Closing an energy window from both sides: 8 electrons in 7 orbitals of the molecule CC1=NCC1

The molecule C₄H₇N (SMILES CC1=NCC1, with its heavy atoms numbered from the left). Bond lengths in Å: C2–N 1.28; N–C4 1.48; C4–H9 1.09. We keep 8 electrons in 7 localized RHF/6-31G* orbitals, and freeze the other 30. Filled in the mean field: 1 = σ(N–C4), 2 = σ(C4–H9), 3 = sp(N), 4 = π(C2–N). Empty: 5 = π*(C2–N), 6 = σ*(N–C4), 7 = σ*(C4–H9).

H = Σ h_pq E_pq + ½ Σ (pq|rs)(E_pq E_rs − δ_qr E_ps), where E_pq = a_p†a_q + b_p†b_q, and a and b annihilate up and down electrons. Our bounds are for this finite model, defined by these rounded integrals, with h_pq = h_qp, (pq|rs) = (qp|rs) = (rs|pq) and all others zero. Repulsion integrals under 15 were replaced by their mean field. All energies are in millihartree.
h11 = −4154, h22 = −3155, h33 = −3698, h44 = −3214, h55 = −2745, h66 = −3175, h77 = −2277, h12 = −108, h13 = −180, h16 = −337, h17 = −46, h23 = −8, h24 = −85, h25 = −28, h26 = 149, h27 = −303, h36 = −130, h45 = 599, h47 = 21, h57 = −37, h67 = 1
(11|11) = 744, (11|22) = 394, (11|33) = 504, (11|44) = 450, (11|55) = 427, (11|66) = 660, (11|77) = 403, (22|22) = 700, (22|33) = 249, (22|44) = 248, (22|55) = 236, (22|66) = 426, (22|77) = 640, (33|33) = 759, (33|44) = 474, (33|55) = 464, (33|66) = 491, (33|77) = 251, (44|44) = 501, (44|55) = 497, (44|66) = 422, (44|77) = 251, (55|55) = 536, (55|66) = 405, (55|77) = 239, (66|66) = 647, (66|77) = 435, (77|77) = 638
(13|13) = 30, (14|14) = 24, (15|15) = 18, (16|16) = 169, (26|26) = 23, (27|27) = 156, (34|34) = 37, (35|35) = 43, (36|36) = 37, (45|45) = 146, (67|67) = 24
(11|12) = 17, (11|13) = 23, (11|16) = 49, (11|24) = 19, (11|26) = −35, (11|27) = 89, (11|36) = 46, (11|45) = −118, (11|57) = 16, (22|16) = −92, (22|17) = 23, (22|25) = 28, (22|36) = 28, (22|45) = −30, (22|47) = 23, (33|13) = 25, (33|16) = 148, (33|26) = −23, (33|27) = 30, (33|45) = −159, (33|47) = −23, (33|57) = 23, (44|16) = 94, (44|26) = −17, (44|27) = 33, (44|45) = −42, (44|47) = −20, (55|16) = 94, (55|25) = −15, (55|26) = −15, (55|27) = 31, (55|47) = −22, (66|16) = 20, (66|26) = −24, (66|27) = 103, (66|36) = 36, (66|45) = −111, (66|57) = 17, (77|16) = −96, (77|17) = 16, (77|25) = 24, (77|36) = 29, (77|45) = −30, (77|47) = 24
(12|26) = −16, (13|16) = 20, (13|36) = 26, (13|45) = −17, (14|15) = −19, (14|35) = −15, (14|56) = −16, (15|35) = 15, (15|56) = 15, (16|27) = −39, (16|45) = −58, (16|47) = −16, (17|67) = −17, (26|67) = 19, (34|35) = −38, (45|57) = −16

We want a narrow window on the energy E of the lowest singlet. Is the lower bound or the trial state more at fault? The variational 2-RDM (two-electron reduced density matrix) lower bound, or bootstrap, is a semidefinite program. Its unknowns are the one- and two-body moments (expectation values), and it minimizes ⟨H⟩ under conditions that the true state meets. The moments that it finds, the minimizer, need not be those of any state. They can be taken real, and averaged over spin rotations. We start with the sum rules ⟨N⟩ = 8, ⟨E_pq N⟩ = 8⟨E_pq⟩ and ⟨S²⟩ = 0, and with ⟨O†O⟩ ≥ 0 for every O that removes two electrons (the P condition), adds two (Q) or moves one (G). At each step we try further conditions, going on to larger ones, up to a limit, if none gains much. We shortlist them by their results, and from that list keep the cheapest that gains at least two thirds as much as the best. We then try some larger trial states, and take the smallest that would gain more than that condition did. As if full CI were out of reach, we allow at most 416 coefficients.

For orbital 1, say, α1 = a1†a1, β1 = b1†b1, α1′ = 1 − α1, n1 = E11, m1 = 2 − n1, S1 is its spin, and d1 projects on double occupation. A configuration lists the number of electrons in each orbital. The upper bound comes from a cheap configuration-interaction (CI) trial state, here CI in the configurations 2222000, 2220200, 0222020, 2022002, 1221110, 1122011, 2202200 and 2202020, at −16706.326. Its main configurations, with their weights rounded down, are 2222000 95.5%, 2220200 2.5%, 0222020 0.70%, 2022002 0.68%, 1221110 0.30%, 1122011 0.09%. We start from the minimizer's likeliest configuration, and add others, now and later, in order of their gains in perturbation theory. Numbers are computed in floating point unless they are called proved. Proved bounds are rounded outwards. Unproved energies and gains can be off by 1 in their last digit, as we round them so that they add up. Working uses the printed numbers, an expectation value given without working uses the unrounded moments, and a 0 may be a small number rounded.

Step 1. P, Q and G give −16713.599, which leaves a gap of 7.273. We show a few of the moments, rounded, in units of 10⁻⁵. We mostly pick ones that differ a lot from the trial state's, or that a test below depends on.
moment | meaning | trial state | minimizer
d6 | σ*(N–C4) doubly occupied | 733 | 1049
m1n6 | holes in σ(N–C4) times electrons in σ*(N–C4) | 3198 | 4399
m2n6 | holes in σ(C4–H9) times electrons in σ*(N–C4) | 90 | 2237
n5n6 | electrons in π*(C2–N) times electrons in σ*(N–C4) | 304 | 2714
S1·S6 | spin correlation of σ(N–C4) and σ*(N–C4) | −292 | −389
E31² | a pair from σ(N–C4) to sp(N) | 301 | 656
E61² | a pair from σ(N–C4) to σ*(N–C4) | −16370 | −18575
Against the trial state, the minimizer changes the terms of H that move no electrons by +14.57. Among the others, it saves most on moving a pair from σ(N–C4) to σ*(N–C4) (−3.73), then a pair from π(C2–N) to π*(C2–N) (−3.70), then a pair from σ(C4–H9) to σ*(C4–H9) (−2.18).
With K = n5 + n6 + n7 electrons excited, ⟨K(K − 1)⟩/⟨K⟩ would be 1 for double excitations alone. It is 1.00 in the trial state and 2.07 in the minimizer, whose excitations come in larger bunches.

Erdahl's T1 condition is ⟨O†O + OO†⟩ ≥ 0 for any sum O of products of three annihilators. The three-body terms cancel. T2 is like T1, but for products of a creator followed by two annihilators. The negative eigenvalues of the whole T1 matrix, over spin orbitals, add up to −14192 in those units, with most weight on products of the orbitals 127 (7%), 267 (7%), 456 (7%) and 266 (5%). Those of T2 add up to −79066, led by 1†26 (3%), 5†46 (3%), 6†16 (2%) and 4†15 (2%).

To find the numbered tests, we scan thousands of simple inequalities at the minimizer, and pick a few that it breaks, favouring short ones with a large estimated gain.

(1) This tests the amplitude for moving a pair from σ(N–C4) to sp(N) with the T1 operators u = a1b1a6, v = a3b3a6 and w = a2b2a6, writing (u,v) for ⟨u†v + vu†⟩.
(u,u) = ⟨α1β1α6 + α1′β1′α6′⟩ = ⟨α6 + α1′β1′ − α1′α6 − β1′α6⟩ = 1289 + 921 − 1229 − 970 = 11
(v,v) = ⟨α3β3α6 + α3′β3′α6′⟩ = ⟨α6 + α3′β3′ − α3′α6 − β3′α6⟩ = 1289 + 187 − 130 − 141 = 1205
(w,w) = ⟨α2β2α6 + α2′β2′α6′⟩ = ⟨α6 + α2′β2′ − α2′α6 − β2′α6⟩ = 1289 + 848 − 563 − 556 = 1018
(u,v) = ⟨a3†b3†b1a1⟩ = 328
(u,w) = ⟨a2†b2†b1a1⟩ = 178
(v,w) = ⟨a3†b3†b2a2⟩ = 60
For O = 8u − 2v − w, (O,O) = 64(11) + 4(1205) + 1018 − 32(328) − 16(178) + 4(60) = −6562, which is impossible. The trial state gives 2732.

(2) X = α1′ + β6 − α6 takes integer values, so X(X − 1) ≥ 0.
⟨½X(X − 1)⟩ = ⟨α6 − α1′α6 + α1′β6 − α6β6⟩ = 1289 − 1229 + 970 − 1049 = −19, which is impossible. The trial state gives 2.6.

Braces limit O to some orbitals. Three sets in braces give the orbitals for each of O's three factors. Doublet or quartet limits O to that spin. We can ask that a few orbitals have a positive reduced density matrix, with only the electron numbers and spins that the other orbitals can complete. Its higher moments are new unknowns, shared with any other condition on those orbitals.
A condition's cost is its number of Lagrange multipliers: one for an equation or inequality, and r(r + 1)/2 for each spin block with r rows, which makes 3724 for P, Q and G. Its least eigenvalue is that of its matrix at the current minimizer, in the moments' units, with a row for each distinct product of operators. Its gain is the rise in the bound when we add it and solve again. A density matrix has a row for each allowed state. Higher moments are chosen to make the least eigenvalue as large as possible, even where kept conditions share them.
To search for good orbitals for a type of condition, we estimate the gains of many choices, solve with up to three of the most promising, and list the best. Other candidates may just take the orbitals of a numbered test. In all we solve with 15 conditions, and list 7.
condition | cost | least eigenvalue | gain
(2) alone | 1 | – | 0.019
(1) with any coefficients | 6 | −96 | 0.127
density matrix of {1,6} | 15 | −5.2 | 0.023
T1 on {2,6,7} | 37 | −85 | 0.137
quartet T2 on {1,3,6} | 45 | −62 | 0.271
T2 on {1,6}†{4,5}{2,4,5} | 157 | −378 | 0.352
T1 on {1,2,4}{4,5,6}{4,5,6} | 328 | −313 | 0.316
We keep quartet T2 on {1,3,6}, and the gap falls to 7.002.

We can also lower the upper bound. The trial state has 10 coefficients, one for each spin-adapted configuration, and we try some with more.
trial state | coefficients | fall in energy
the same CI with 0220220 and 2020202 added | 12 | 1.332
CI with no singly occupied orbital (DOCI) | 35 | −4.931
multireference CISD (up to two electrons moved from 2222000 or 2220200) | 148 | 3.331
multireference CISD (up to two electrons moved from 2222000, 2220200 or 0222020) | 202 | 3.648
We move to the same CI with 0220220 and 2020202 added, at −16707.658, and the gap falls to 5.670.

Step 2.
moment | meaning | trial state | minimizer
m1m2 | holes in σ(N–C4) times holes in σ(C4–H9) | 90 | 2083
m2n6 | holes in σ(C4–H9) times electrons in σ*(N–C4) | 90 | 2237
m2n7 | holes in σ(C4–H9) times electrons in σ*(C4–H9) | 2987 | 3401
E61² | a pair from σ(N–C4) to σ*(N–C4) | −17145 | −18572
E61E74 | electrons from σ(N–C4) to σ*(N–C4) and from π(C2–N) to σ*(C4–H9) | 0 | 6012
⟨K(K − 1)⟩/⟨K⟩ is 2.05, against 1.04 in the trial state.

The negative eigenvalues of T1 add up to −14077, led by 267 (8%), 127 (7%), 456 (6%) and 145 (6%). Those of T2 add up to −78109, led by 1†26 (3%), 5†46 (3%), 4†15 (2%) and 6†16 (2%).

(3) X = α6 + α7 + β7 − α2′ − β2′ takes integer values, so X(X − 1) ≥ 0.
⟨½X(X − 1)⟩ = ⟨α2′ + β2′ + α2′β2′ − α2′α6 − β2′α6 − α2′α7 − β2′α7 − α2′β7 − β2′β7 + α6α7 + α6β7 + α7β7⟩ = 889 + 889 + 849 − 562 − 557 − 867 − 833 − 833 − 867 + 505 + 496 + 818 = −73, which is impossible. The trial state gives 0.

(4) This tests the amplitude for moving two electrons from σ(C4–H9) and σ*(N–C4) to σ(N–C4) and σ*(C4–H9) with the T1 operators u = a2a6b7, v = b2a6a7 and w = a1a7b7.
(u,u) = ⟨α2α6β7 + α2′α6′β7′⟩ = ⟨α2′ − α2′α6 − α2′β7 + α6β7⟩ = 889 − 562 − 833 + 496 = −10, which is already impossible
(v,v) = ⟨β2α6α7 + β2′α6′α7′⟩ = ⟨β2′ − β2′α6 − β2′α7 + α6α7⟩ = 889 − 557 − 833 + 505 = 4
(w,w) = ⟨α1α7β7 + α1′α7′β7′⟩ = ⟨α1′ − α1′α7 − α1′β7 + α7β7⟩ = 1221 − 474 − 483 + 818 = 1082
(u,v) = ⟨−a2†b7†b2a7⟩ = −34
(u,w) = ⟨a1†a7†a6a2⟩ = 289
(v,w) = ⟨a1†b7†b2a6⟩ = −280
For O = 3u − 2v − w, (O,O) = 9(−10) + 4(4) + 1082 − 12(−34) − 6(289) + 4(−280) = −1438, which is impossible. The trial state gives 226.

We solve with 17 conditions, and list 9.
condition | cost | least eigenvalue | gain
(3) alone | 1 | – | 0.024
(4) alone | 1 | – | 0.113
T1 on {7}{1,2}{6,7} | 24 | −110 | 0.141
density matrix of {2,6,7} | 105 | −31 | 0.507
T1 on {1,6}{2,7}{4,7} | 126 | −208 | 0.383
T2 on {1,6}†{4,5}{2,4,5} | 157 | −392 | 0.414
T1 on {1,2,3,6} | 220 | −170 | 0.230
T2 on {1,2,7} | 423 | −430 | 0.306
T2 on {2,4,5}†{4,5}{1,4,6} | 681 | −354 | 0.501
We keep the density matrix of {2,6,7}, and the gap falls to 5.163.

trial state | coefficients | fall in energy
CISD (up to two electrons moved from 2222000) | 91 | 0.477
multireference CISD (up to two electrons moved from 2222000, 2220200 or 0222020) | 202 | 2.316
CI with at most two singly occupied orbitals | 245 | −4.925
CISDT (up to three electrons moved from 2222000) | 255 | 0.556
We move to multireference CISD (up to two electrons moved from 2222000, 2220200 or 0222020), at −16709.974, and the gap falls to 2.847.

Step 3.
moment | meaning | trial state | minimizer
m1n6 | holes in σ(N–C4) times electrons in σ*(N–C4) | 3725 | 4191
m2n5 | holes in σ(C4–H9) times electrons in π*(C2–N) | 119 | 1999
m3n6 | holes in sp(N) times electrons in σ*(N–C4) | 221 | 576
n5n7 | electrons in π*(C2–N) times electrons in σ*(C4–H9) | 105 | 1905
E51E64 | electrons from σ(N–C4) to π*(C2–N) and from π(C2–N) to σ*(N–C4) | −4434 | −1616
Against the trial state, the minimizer changes the terms of H that move no electrons by +5.83. Among the others, it saves most on moving two electrons from σ(N–C4) and π(C2–N) to π*(C2–N) and σ*(N–C4) (−1.51), then two electrons from σ(N–C4) and π(C2–N) to σ*(N–C4) and σ*(C4–H9) (−1.03), then a pair from σ(N–C4) to σ*(N–C4) (−0.84).
⟨K(K − 1)⟩/⟨K⟩ is 1.69, against 1.05 in the trial state.

The negative eigenvalues of T1 add up to −7349, led by 247 (7%), 145 (6%), 267 (6%) and 167 (6%). Those of T2 add up to −40307, led by 5†45 (4%), 4†45 (3%), 6†45 (3%) and 5†16 (3%).

(5) X = α1′ + α3′ − α6 takes integer values, so X(X − 1) ≥ 0.
⟨½X(X − 1)⟩ = ⟨α6 + α1′α3′ − α1′α6 − α3′α6⟩ = 1266 + 42 − 1179 − 144 = −15, which is impossible. The trial state gives 15.1.

(6) This tests the amplitude for moving two electrons from π(C2–N) and π*(C2–N) to σ(N–C4) and σ*(N–C4) with the T1 operators u = a1b1a6, v = a1a4b5 and w = a3b3a6.
(u,u) = ⟨α1β1α6 + α1′β1′α6′⟩ = ⟨α6 + α1′β1′ − α1′α6 − β1′α6⟩ = 1266 + 887 − 1179 − 916 = 58
(v,v) = ⟨α1α4β5 + α1′α4′β5′⟩ = ⟨β5 + α1′α4′ − α1′β5 − α4′β5⟩ = 3377 + 375 − 476 − 3046 = 230
(w,w) = ⟨α3β3α6 + α3′β3′α6′⟩ = ⟨α6 + α3′β3′ − α3′α6 − β3′α6⟩ = 1266 + 182 − 144 − 144 = 1160
(u,v) = ⟨−a6†b1†b5a4⟩ = −150
(u,w) = ⟨a3†b3†b1a1⟩ = 289
(v,w) = 0
For O = 5u + 2v − w, (O,O) = 25(58) + 4(230) + 1160 + 20(−150) − 10(289) − 4(0) = −2360, which is impossible. The trial state gives 1294. Mixing in 2360/3654 ≈ 65% of the trial state would repair it, so alone it can close at most that much of the gap.

We solve with 15 conditions, and list 8.
condition | cost | least eigenvalue | gain
(6) alone | 1 | – | 0.042
(5) for every choice of orbitals | 35 | – | 0.020
density matrix of {1,3,6} | 105 | −2.6 | 0.137
T2 on {4,5,7} | 423 | −250 | 0.051
T2 on {2,4,5}†{4,5}{1,4,6} | 681 | −271 | 0.298
T2 on {1,4,6}†{4,5}{4,5,6,7} | 786 | −283 | 0.423
T1 on {5,7}{1,2,4}{2,4,5,6} | 823 | −245 | 0.329
T1 on {1,3,4,5,6} | 875 | −254 | 0.521
We keep T2 on {1,4,6}†{4,5}{4,5,6,7}, and the gap falls to 2.424.

trial state | coefficients | fall in energy
the same CI with 1021112, 2002202 and 1202210 added | 206 | 0.110
the same CI with 1021112, 2002202, 1202210, 0020222, 2002022, 2102021, 2021102 and 2021120 added | 211 | 0.153
The condition gained more, so the trial state stays.

Step 4. The unit is now 10⁻⁴.
moment | meaning | trial state | minimizer
m1n7 | holes in σ(N–C4) times electrons in σ*(C4–H9) | 15 | 64
m2n5 | holes in σ(C4–H9) times electrons in π*(C2–N) | 12 | 199
n5n7 | electrons in π*(C2–N) times electrons in σ*(C4–H9) | 11 | 195
E21 | an electron from σ(N–C4) to σ(C4–H9) | 22 | 34
E51E64 | electrons from σ(N–C4) to π*(C2–N) and from π(C2–N) to σ*(N–C4) | −443 | −283
⟨K(K − 1)⟩/⟨K⟩ is 1.53, against 1.05 in the trial state.

The negative eigenvalues of T1 add up to −552, led by 247 (10%), 167 (9%), 267 (7%) and 257 (5%). Those of T2 add up to −2997, led by 5†45 (4%), 5†27 (3%), 4†45 (3%) and 2†16 (3%).

(7) This tests the amplitude for moving an electron from σ(N–C4) to σ(C4–H9) with the T1 operators u = a1a6a7 and v = a2a6a7.
(u,u) = ⟨α1α6α7 + α1′α6′α7′⟩ = ⟨α1′ − α1′α6 − α1′α7 + α6α7⟩ = 116 − 114 − 16 + 10 = −4, which is already impossible
(v,v) = ⟨α2α6α7 + α2′α6′α7′⟩ = ⟨α2′ − α2′α6 − α2′α7 + α6α7⟩ = 89 − 13 − 85 + 10 = 1
(u,v) = ⟨−a2†a1 + a2†a1α6 + a2†a1α7⟩ = −17 + 8 + 4 = −5
For O = u + v, (O,O) = −4 + 1 + 2(−5) = −13, which is impossible. The trial state gives 1.9.

We solve with 13 conditions, and list 7.
condition | cost | least eigenvalue | gain
(7) with any coefficients | 3 | −6.9 | 0.034
T1 on {6}{7}{1,2} | 13 | −6.9 | 0.037
T1 on {2,4,5,7} | 220 | −18 | 0.163
quartet T2 on {2,4,5,7} | 300 | −22 | 0.185
density matrices of {1,2,6}, {1,2,7}, {1,3,6} and {2,5,7} | 420 | −2.0 | 0.416
T2 on {2,5,7} | 423 | −16 | 0.050
T1 on {1,3,4,5,6} | 875 | −9.5 | 0.203
We keep the density matrices of {1,2,6}, {1,2,7}, {1,3,6} and {2,5,7}, and the gap falls to 2.008.

trial state | coefficients | fall in energy
the same CI with 1021112, 2002202 and 1202210 added | 206 | 0.110
the same CI with 1021112, 2002202, 1202210, 0020222, 2002022, 2102021, 2021102 and 2021120 added | 211 | 0.153
The condition gained more, so the trial state stays.

Step 5.
moment | meaning | trial state | minimizer
m1n6 | holes in σ(N–C4) times electrons in σ*(N–C4) | 372 | 399
m2n5 | holes in σ(C4–H9) times electrons in π*(C2–N) | 12 | 62
m3n6 | holes in sp(N) times electrons in σ*(N–C4) | 22 | 58
n5n6 | electrons in π*(C2–N) times electrons in σ*(N–C4) | 47 | 110
E61E54 | electrons from σ(N–C4) to σ*(N–C4) and from π(C2–N) to π*(C2–N) | 1109 | 1219
Against the trial state, the minimizer changes the terms of H that move no electrons by +4.34. Among the others, it saves most on moving two electrons from σ(N–C4) and π(C2–N) to π*(C2–N) and σ*(N–C4) (−1.27), then two electrons from σ(N–C4) and π(C2–N) to σ*(N–C4) and σ*(C4–H9) (−0.67), then a pair from σ(C4–H9) to σ*(C4–H9) (−0.48).
⟨K(K − 1)⟩/⟨K⟩ is 1.26, against 1.05 in the trial state.

The negative eigenvalues of T1 add up to −391, led by 247 (8%), 267 (7%), 257 (7%) and 136 (7%). Those of T2 add up to −2094, led by 5†16 (3%), 5†45 (3%), 4†45 (2%) and 4†36 (2%).

(8) This tests the amplitude for moving an electron from σ(N–C4) to σ(C4–H9) with the T1 operators u = a1a3a6 and v = a2a3a6.
(u,u) = ⟨α1α3α6 + α1′α3′α6′⟩ = ⟨α6 + α1′α3′ − α1′α6 − α3′α6⟩ = 122 + 6 − 113 − 15 = 0
(v,v) = ⟨α2α3α6 + α2′α3′α6′⟩ = ⟨α6 + α2′α3′ − α2′α6 − α3′α6⟩ = 122 + 6 − 11 − 15 = 102
(u,v) = ⟨−a2†a1α3′ + a2†a1α6⟩ = −1 + 10 = 9
For O = 16u − v, (O,O) = 256(0) + 102 − 32(9) = −186, which is impossible. The trial state gives 260. So alone it can close at most 186/446 ≈ 42% of the gap.

We solve with 12 conditions, and list 7.
condition | cost | least eigenvalue | gain
(8) alone | 1 | – | 0.009
T1 on {1,2,3,6} | 220 | −2.0 | 0.048
quartet T2 on {2,4,5,7} | 300 | −7.1 | 0.163
density matrices of {1,3,4}, {1,3,5}, {1,5,6} and {2,4,7} | 420 | −0.48 | 0.287
T2 on {2,4,7} | 423 | −2.1 | 0.027
T1 on {1,3,4,5,6} | 875 | −11 | 0.171
T1 on {2,7}{1,2,4,6}{1,2,5,6,7} | 1171 | −8.8 | 0.290
We keep the density matrices of {1,3,4}, {1,3,5}, {1,5,6} and {2,4,7}, and the gap falls to 1.721.

trial state | coefficients | fall in energy
the same CI with 1021112, 2002202 and 1202210 added | 206 | 0.110
the same CI with 1021112, 2002202, 1202210, 0020222, 2002022, 2102021, 2021102 and 2021120 added | 211 | 0.153
The condition gained more, so the trial state stays.

We stop here, at our limit of five steps.

T2′ extends T2 by letting each of its two squares add its own single annihilators, on any of the same orbitals, to O.
These five additions cost 1776. Leaving out each addition in turn would lose 0.000, 0.085, 0.402, 0.375 and 0.287. So quartet T2 on {1,3,6} could now be dropped. For comparison, with the last trial state, P, Q and G would leave 1.403 with all of T1 at a cost of 6958, or 0.287 with all of T2′ at a cost of 74781.

For the conditions that we kept, the Lagrange multipliers write H as a constant plus terms with nonnegative expectation values (a sum-of-squares certificate, too long to print). Rounding them and the trial state, checking in exact arithmetic and rounding the result outwards proves −16711.695 ≤ E ≤ −16709.974.
Evaluating the certificate in the trial state shows where the remaining gap is, rounded so as to add up: 0.113 in P, 0.171 in Q, 0.818 in G, 0.062 in the density matrix of {2,6,7}, 0.223 in T2 on {1,4,6}†{4,5}{4,5,6,7}, 0.188 in the density matrices of {1,2,6}, {1,2,7}, {1,3,6} and {2,5,7} and 0.146 in the density matrices of {1,3,4}, {1,3,5}, {1,5,6} and {2,4,7}. The other condition has under 0.001. Full CI, which is affordable here, gives −16710.157, so 0.183 of the gap is the trial state's own error.